A two-dimensional donor in a lens-shaped cavity and an electric field

Hard parabolas keep an electron to r + z < 3 and r − z < 8, with H = −½∇² − 1/r + 0.2z, in effective atomic units. Enclose E, the lowest level that is odd in y, in the continuum (y, z) plane.

Bounds are rounded outwards (lower ones down, upper ones up), as are the least and greatest ratios before they are added. Gaps come from the printed numbers.

The cavity runs from z = −4 to 1.5, so the free atom gives E ≥ −2/9 − 0.8.

With ξ = r + z, η = r − z and ψ = y f(ξ)g(η), r(H − ε)ψ/ψ = α(ξ) + β(η) − 1, where
  αf = −ξf″ − 1.5f′ + (0.05ξ² − ½εξ)f,
  βg = −ηg″ − 1.5g′ + (−0.05η² − ½εη)g.
For positive f and g that vanish at the wall, min α + min β ≥ 1 proves E ≥ ε, and max α + max β ≤ 1 proves E ≤ ε, since (H − ε)ψ/ψ then has one sign (Barta). Put ξ = 3t in f and η = 8t in g, with derivatives in t from now on. When a quotient's numerator and denominator are expanded in t^j(1 − t)^(n − j), it is a weighted mean of the ratios of their coefficients.

At ε = −0.24:
  αf = −(1/3)t f″ − 0.5f′ + (0.36t + 0.45t²)f, and a finite α needs f″(1) = −(3/2)f′(1),
  f = (1 − t)(9 − 7t + 2t²) = 9 − 16t + 9t² − 2t³,
  α = (8 − 3.76t + 1.53t² − 2.43t³ + 0.9t⁴)/(9 − 7t + 2t²),
  with ratios 8/9 ≈ 0.8889, 28.24/29 ≈ 0.9738, 38.25/35 ≈ 1.0929, 21.35/19 ≈ 1.1237, 4.24/4 ≈ 1.0600.
  βg = −0.125t g″ − 0.1875g′ + (0.96t − 3.2t²)g, and a finite β needs g″(1) = −(3/2)g′(1),
  g = (1 − t)(7 + 2t + 15t² − 11t³ + 12t⁴ − 22t⁵ + 9t⁶) = 7 − 5t + 13t² − 26t³ + 23t⁴ − 34t⁵ + 31t⁶ − 9t⁷,
  β = (0.9375 − 0.4675t + 6.4575t² − 16.8125t³ + 33.5025t⁴ − 12.3425t⁵ − 59.52t⁶ + 79.04t⁷ − 28.8t⁸)/(7 + 2t + 15t² − 11t³ + 12t⁴ − 22t⁵ + 9t⁶),
  with ratios 0.9375/7 ≈ 0.1339, 7.0325/58 ≈ 0.1213, 29.435/225 ≈ 0.1308, 64.615/513 ≈ 0.1260, 95.565/742 ≈ 0.1288, 118.83/678 ≈ 0.1753, 49.6375/368 ≈ 0.1349, 15.8925/105 ≈ 0.1514, 1.995/12 ≈ 0.1663.
Since 0.888 + 0.121 > 1, E ≥ −0.24.

At ε = −0.14:
  αf = −(1/3)t f″ − 0.5f′ + (0.21t + 0.45t²)f,
  f = (1 − t)(10 − 9t + 3t²) = 10 − 19t + 12t² − 3t³,
  α = (9.5 − 8.4t + 2.61t² − 3.42t³ + 1.35t⁴)/(10 − 9t + 3t²),
  with ratios 9.5/10 ≈ 0.950, 29.6/31 ≈ 0.955, 34.41/36 ≈ 0.956, 14.6/19 ≈ 0.768, 1.64/4 ≈ 0.410.
  βg = −0.125t g″ − 0.1875g′ + (0.56t − 3.2t²)g,
  g = (1 − t)(3 + 5t + 4t² + 4t³ − 4t⁴ − 9t⁵ + 5t⁶) = 3 + 2t − t² − 8t⁴ − 5t⁵ + 14t⁶ − 5t⁷,
  β = (−0.375 + 1.93t − 6.55t² + 4.49t³ + 24.8775t⁴ − 47.8525t⁵ + 7.76t⁶ + 31.6t⁷ − 16t⁸)/(3 + 5t + 4t² + 4t³ − 4t⁴ − 9t⁵ + 5t⁶),
  with ratios −0.375/3 ≈ −0.125, −1.07/29 ≈ −0.037, −3.54/123 ≈ −0.029, −15.28/301 ≈ −0.051, −9.6225/461 ≈ −0.021, 12.1075/438 ≈ 0.028, −9.8525/243 ≈ −0.041, −3.2675/70 ≈ −0.047, −0.12/8 ≈ −0.015.
Since 0.96 + 0.03 < 1, E ≤ −0.14.

Polynomials fitted to flatten α and β do better, and are checked exactly. Numerical solutions guide the fits and each ε. The ranges are taken at ε ≈ E, and gaps are relative to the free level's binding 2/9. Degree 2 gave no enclosure.
degree | range of α | range of β | lower | upper | relative gap | seconds
3 | 0.10 | 1.4 | −0.81 | −0.01 | 3.6 | 0.2
4 | 0.0026 | 0.13 | −0.221 | −0.148 | 0.33 | 0.2
6 | 2.1e-4 | 0.029 | −0.196 | −0.180 | 0.072 | 0.1
8 | 9.8e-7 | 0.0013 | −0.18795 | −0.18729 | 0.0030 | 0.2
11 | 1.5e-10 | 6.6e-6 | −0.1876223 | −0.1876189 | 1.5e-5 | 0.2
15 | 3.6e-15 | 2.2e-9 | −0.1876205901 | −0.1876205889 | 5.4e-9 | 0.2
α and β approach the separation constants 0.9489 and 0.0511 (uncertified).

Varying the coefficient of z:
coefficient of z | lower | upper
−0.2 | 0.25810 | 0.25811
0 | 0.08156 | 0.08157
0.2 | −0.18763 | −0.18762
0.4 | −0.54382 | −0.54381
E is concave in that coefficient, so at 0.2 the chords give −1.79 ≤ ⟨z⟩ ≤ −1.34.